Josephson array at offset charge 1/5 on the chain: moment bootstrap

On the infinite chain, each site has a phase θ and an integer charge n = −i∂/∂θ. A site has 2 neighbours. With ν = n − 1/5 and θ_ij = θ_i − θ_j,
H = ½ Σ ν_i² − (1/8) Σ_⟨ij⟩ cos θ_ij.
Bound the ground-state energy per site, e.

Bounds and proved ranges are rounded outwards (lower ends down, upper ends up). Gaps come from the rounded bounds.

A first lower bound is an uncertainty relation. Let C + iS = (1/8) Σ_j exp i(θ − θ_j) around a site, so that C² + S² ≤ 1/16. For A = ν − i(0.9)S, A†A ≥ 0 reads ν² ≥ 0.9C − 0.81S². A site's energy is at least ½ν² − ½C ≥ 0.405C² − 0.05C − 0.0253125, so e ≥ −0.027. Using instead ν² ≥ 0.04 and C ≤ 1/4 gives −0.105.

Trial states give the upper bounds 0.02 from mean-field theory, which has n = 0; 0.014161 from a product of clusters of 4 sites; 0.015869, 0.012205, 0.012205 and 0.012205 from matrix-product states of bond dimension 2, 4, 8 and 12.

The bootstrap works with the moments of a large periodic lattice's ground state, which stays a ground state when averaged over the space group, complex conjugation and the global phase. Let 1 be a neighbour of site 0, with a prime for another such neighbour, and average over the choices. Products are Weyl-ordered. Then
e = ½⟨ν²⟩ − (1/8)⟨cos(θ₀ − θ₁)⟩.
Minimizing this under constraints that the ground state obeys gives a lower bound. For any operators O, the matrix ⟨O†O′⟩ is positive (positivity), and ⟨[H, O]⟩ = 0 (stationarity). As no O can lower the energy, the matrix G(O, O′) = ½⟨O†[H, O′] + O′†[H, O]⟩ is positive too (stability). For example,
⟨[H, ν₀ exp i(θ₀ − θ₁)]⟩ = −1/16 − (1/16)⟨cos(θ₁ − θ₁′)⟩ − ⟨ν₀ν₁ cos(θ₀ − θ₁)⟩ + ⟨ν₀² cos(θ₀ − θ₁)⟩ + (1/16)⟨cos(2θ₀ − 2θ₁)⟩ + (1/16)⟨cos(2θ₀ − θ₁ − θ₁′)⟩ = 0
G(exp(iθ), exp(iθ)) = 1/2 + ⟨ν⟩
G(exp(−iθ), exp(−iθ)) = 1/2 − ⟨ν⟩
G(exp i(θ₀ − θ₁), exp i(θ₀ − θ₁)) = 1

The first rung is positivity for the operators 1, ν₀, and ν_j and exp ±iθ_0j for the 2 neighbours j of site 0. Later rungs add stationarity and stability, which grow with the moments in use, and these groups of operators (not counting any that the first rung has):
phases (15 operators): exp iθ within seven steps
far (24 operators): ν and exp iθ_ij on bonds with an end within four steps
two-step (6 operators): exp iθ_ik for two-step paths ijk that contain site 0
doubles (18 operators): exp 2iθ_ij on bonds with an end within two steps, and exp ±i(θ_ji + θ_jk) for paths ijk that contain site 0
kicks (76 operators): exp iθ_i times 1, ν_i, ν_j or exp iθ_ij, and adjoints, on the same bonds
currents (24 operators): ν_i exp ±iθ_ij there
integers: ⟨O†N(N − 1)O′⟩ is positive for phase factors O, as N = n₀ or n₀ + n_j is a whole number
Each dual certificate is checked in interval arithmetic. Its residual is controlled by a priori bounds from ⟨ν²⟩ ≤ 0.30, which holds because e is at most the energy of n = 0.

Each row keeps the earlier constraints. Where there was a choice, the first column shows the gap that each candidate would leave, and the best was taken. Gaps to 0.012205 are relative to the best trial state's gain over the state n = 0, which is 0.02 − 0.012205 = 0.007795.
gap if added | added | moments | largest matrix | e ≥ | gap | seconds (other candidates excluded)
– | first rung | 10 | 8 | −0.021033 | 426% | 0.01
phases 426%, far 388%, two-step 371%, doubles 311%, kicks 269%, currents 281%, integers 170%, stationarity 426%, stability 426% | integers | 30 | 8 | −0.001045 | 170% | 0.01
phases 151%, far 140%, two-step 94%, doubles 88%, kicks 16%, currents 24%, stationarity 145%, stability 167% | kicks | 154 | 38 | 0.010996 | 16% | 0.06
phases 16%, far 16%, two-step 14%, doubles 15%, currents 15%, stationarity 13%, stability 16% | stationarity | 154 | 38 | 0.011201 | 13% | 0.1
phases 13%, far 11%, two-step 11%, doubles 13%, currents 7.1%, stability 13% | currents | 191 | 38 | 0.011649 | 7.1% | 0.1
phases 7.1%, far 6.9%, two-step 4.9%, doubles 5.3%, stability 7.1% | two-step | 240 | 38 | 0.011825 | 4.9% | 0.2
phases 4.9%, far 4.5%, doubles 3.2%, stability 4.9% | doubles | 303 | 56 | 0.011957 | 3.2% | 0.1
phases 3.2%, far 2.7%, stability 3.2% | far | 481 | 80 | 0.011991 | 2.7% | 0.3
phases 2.7%, stability 2.7% | phases | 509 | 80 | 0.011991 | 2.7% | 0.3
– | stability | 678 | 80 | 0.011991 | 2.7% | 0.7
The last rung has 38 stationarity equations. Its gap is 259% without integers, 8.9% without currents, 4.9% without two-step, 4.5% without doubles, 4.1% without stationarity, 3.4% without kicks, 3.2% without far and still 2.7% without phases or without stability.

Some optimal moments of the first and last rungs follow. They are uncertified, and quantities at an optimum use their unrounded values. Extremizing a moment on the last rung, with the energy held below the best trial state's, proves a range for it. A dash marks a first-rung moment that isn't in e.
moment | first rung | last rung | proved range
⟨ν⟩ | – | −0.1994 | −0.2008 to −0.1968
⟨ν²⟩ | 0.0348 | 0.0572 | 0.0546 to 0.0597
⟨cos(θ₀ − θ₁)⟩ | 0.307 | 0.133 | 0.121 to 0.141
⟨ν₀ν₁⟩ | – | 0.0313 | 0.0299 to 0.0327
⟨cos(2θ₀ − 2θ₁)⟩ | – | −0.0005 | −0.004 to 0.013
The bounds leave open whether the mean charge ⟨n⟩ = ⟨ν⟩ + 1/5 is exactly 0. In all, 0.011991 ≤ e ≤ 0.012205. Fitted to the last rung's moments, the operator A ≈ ν₀ + 0.2 − 0.13i Σ_j sin θ_0j + 0.0063i Σ_j sin 2θ_0j has ⟨A†A⟩ = 0.00027 before rounding, against 0.057 for its first term alone, so its square is a nearly tight constraint.

With integers, kicks, stationarity, currents and two-step added, at other Josephson couplings:
factor | e ≥ | trial state's e | ⟨ν⟩
1/4 | 0.0195095 | 0.0195118 | −0.20002 to −0.19998
1/2 | 0.018018 | 0.018049 | −0.20016 to −0.19976
2 | −0.0171 | −0.0110 | −0.22 to −0.05
4 | −0.136 | −0.110 | −0.26 to 0.18